Seven quantum particles joined as a network of 11 bonds: bounds from springs

Seven distinguishable particles of mass 1 move in the three-dimensional continuum at zero total momentum. They are bonded along 12, 13, 24, 25, 26, 34, 35, 36, 37, 46, 56, and H = Σpᵢ²/2mᵢ + Σ_bonds v(r), with ħ = 1. Bound the ground-state energy E for v = −1/r and v = r⁶.

Bounds are rounded outwards (lower ones down, upper ones up), and the constants in their formulas in the safe direction. Percentages come from the printed numbers.

If the kinetic energy is at least Σap², with each p conjugate to its bond, then E is at least the sum of the lowest levels e(a) of ap² + v. The naive split divides each particle's 1/2m equally among its bonds. Any springs kr²/2 on the bonds give a split that wastes nothing: if their ground state has ⟨r²⟩ = (3/2)D on a bond, then a = kD²/2 and p = Σₗ⟨rₗ·r⟩pₗ/⟨r²⟩ (optimized Hall–Post). In the tables D, a and e are rounded down in turn, and sums count each bond of a row. For k = 1 the normal modes' z = ω² solve (z − 2)(z − 3)(z − 5)(z³ − 12z² + 40z − 28) = 0, and are 0.949, 2, 3, 4.52, 5, 6.53, so Σω = ΣD ≈ 11.04.
bonds | naive a | D | a
12 | 1/4 + 1/8 = 3/8 | 1.08618 | 0.58989
13 | 1/4 + 1/10 = 7/20 | 1.06666 | 0.56888
24, 25 | 1/8 + 1/6 = 7/24 | 0.97799 | 0.47823
26 | 1/8 + 1/8 = 1/4 | 0.91292 | 0.41671
34, 35 | 1/10 + 1/6 = 4/15 | 0.95847 | 0.45933
36 | 1/10 + 1/8 = 9/40 | 0.89340 | 0.39908
37 | 1/10 + 1/2 = 3/5 | 1.28677 | 0.82788
46, 56 | 1/6 + 1/8 = 7/24 | 0.95949 | 0.46031

For v = −1/r, scaling gives e(a) = −0.25/a. The best springs obey k ∝ 1/D^(3/2), solved by iteration (0.06 s) and rounded.
bond | naive e | e at k = 1 | tuned k | D | a | e
12 | −0.6667 | −0.4239 | 0.58 | 1.3680 | 0.5427 | −0.4607
13 | −0.7143 | −0.4395 | 0.58 | 1.3565 | 0.5336 | −0.4686
24 (×2) | −0.8572 | −0.5228 | 0.84 | 1.0623 | 0.4739 | −0.5276
26 | −1.0000 | −0.6000 | 0.98 | 0.9619 | 0.4533 | −0.5516
34 (×2) | −0.9375 | −0.5443 | 0.86 | 1.0475 | 0.4718 | −0.5299
36 | −1.1112 | −0.6265 | 1 | 0.9477 | 0.4490 | −0.5568
37 | −0.4167 | −0.3020 | 0.22 | 2.6017 | 0.7445 | −0.3358
46 (×2) | −0.8572 | −0.5432 | 0.91 | 1.0081 | 0.4624 | −0.5407
Summing over bonds gives E ≥ −9.2127 (naive), −5.6125 (k = 1) and −5.5699 (tuned k). Parabolas α + 0.122 kr²/2 that touch v lie above it, so envelope theory gives Σα + (3/2)Σω ≤ −7.4335 + 14.1968 × √0.122, and E ≤ −2.4747. A Gaussian with variances sD has ⟨H⟩ ≤ 3.5492/s − 8.1916/√s, so E ≤ −4.7265 at s = 0.751. Write it as exp(−ρ²/4s). Any function of this hyperradius ρ sees at most −0.78872∇² − 33.282/ρ in 18 dimensions, the operator that reproduces those terms, so E ≤ −4.8595.
Thus −5.5699 ≤ E ≤ −4.8595. Relative to the best upper bound, the three splits fall short by 90%, 15% and 15%, and the envelope misses by 49%. Tuning the springs closes 6% of the gap left at k = 1.

For v = r⁶, scaling gives e(a) ≥ 4.33859 a^(3/4). The best springs obey k ∝ D², solved by iteration (0.06 s) and rounded.
bond | naive e | e at k = 1 | tuned k | D | a | e
12 | 2.079 | 2.9202 | 0.85 | 1.19959 | 0.61158 | 3.0004
13 | 1.974 | 2.8419 | 0.83 | 1.18134 | 0.57915 | 2.8803
24 (×2) | 1.721 | 2.4950 | 0.75 | 1.13285 | 0.48125 | 2.5068
26 | 1.533 | 2.2502 | 0.68 | 1.07730 | 0.39459 | 2.1600
34 (×2) | 1.609 | 2.4207 | 0.73 | 1.11380 | 0.45280 | 2.3948
36 | 1.417 | 2.1784 | 0.66 | 1.05788 | 0.36930 | 2.0553
37 | 2.957 | 3.7655 | 1 | 1.30205 | 0.84766 | 3.8327
46 (×2) | 1.721 | 2.4245 | 0.74 | 1.12565 | 0.46882 | 2.4581
Summing over bonds gives E ≥ 20.062 (naive), 28.6366 (k = 1) and 28.6481 (tuned k). Parabolas α + 4.79 kr²/2 that touch v lie below it, so envelope theory gives Σα + (3/2)Σω ≥ −10.638 + 14.586 × √4.79, and E ≥ 21.285. A Gaussian with variances sD has ⟨H⟩ ≤ 3.6467/s + 1736.8 s³, so E ≤ 29.895 at s = 0.163. Functions of its hyperradius see at most −0.81038∇² + 0.21930 ρ⁶ in 18 dimensions, so E ≤ 29.533.
Thus 28.6481 ≤ E ≤ 29.533. Relative to the best upper bound, the three splits fall short by 32%, 3.0% and 3.0%, and the envelope misses by 28%. Tuning the springs closes 1% of the gap left at k = 1.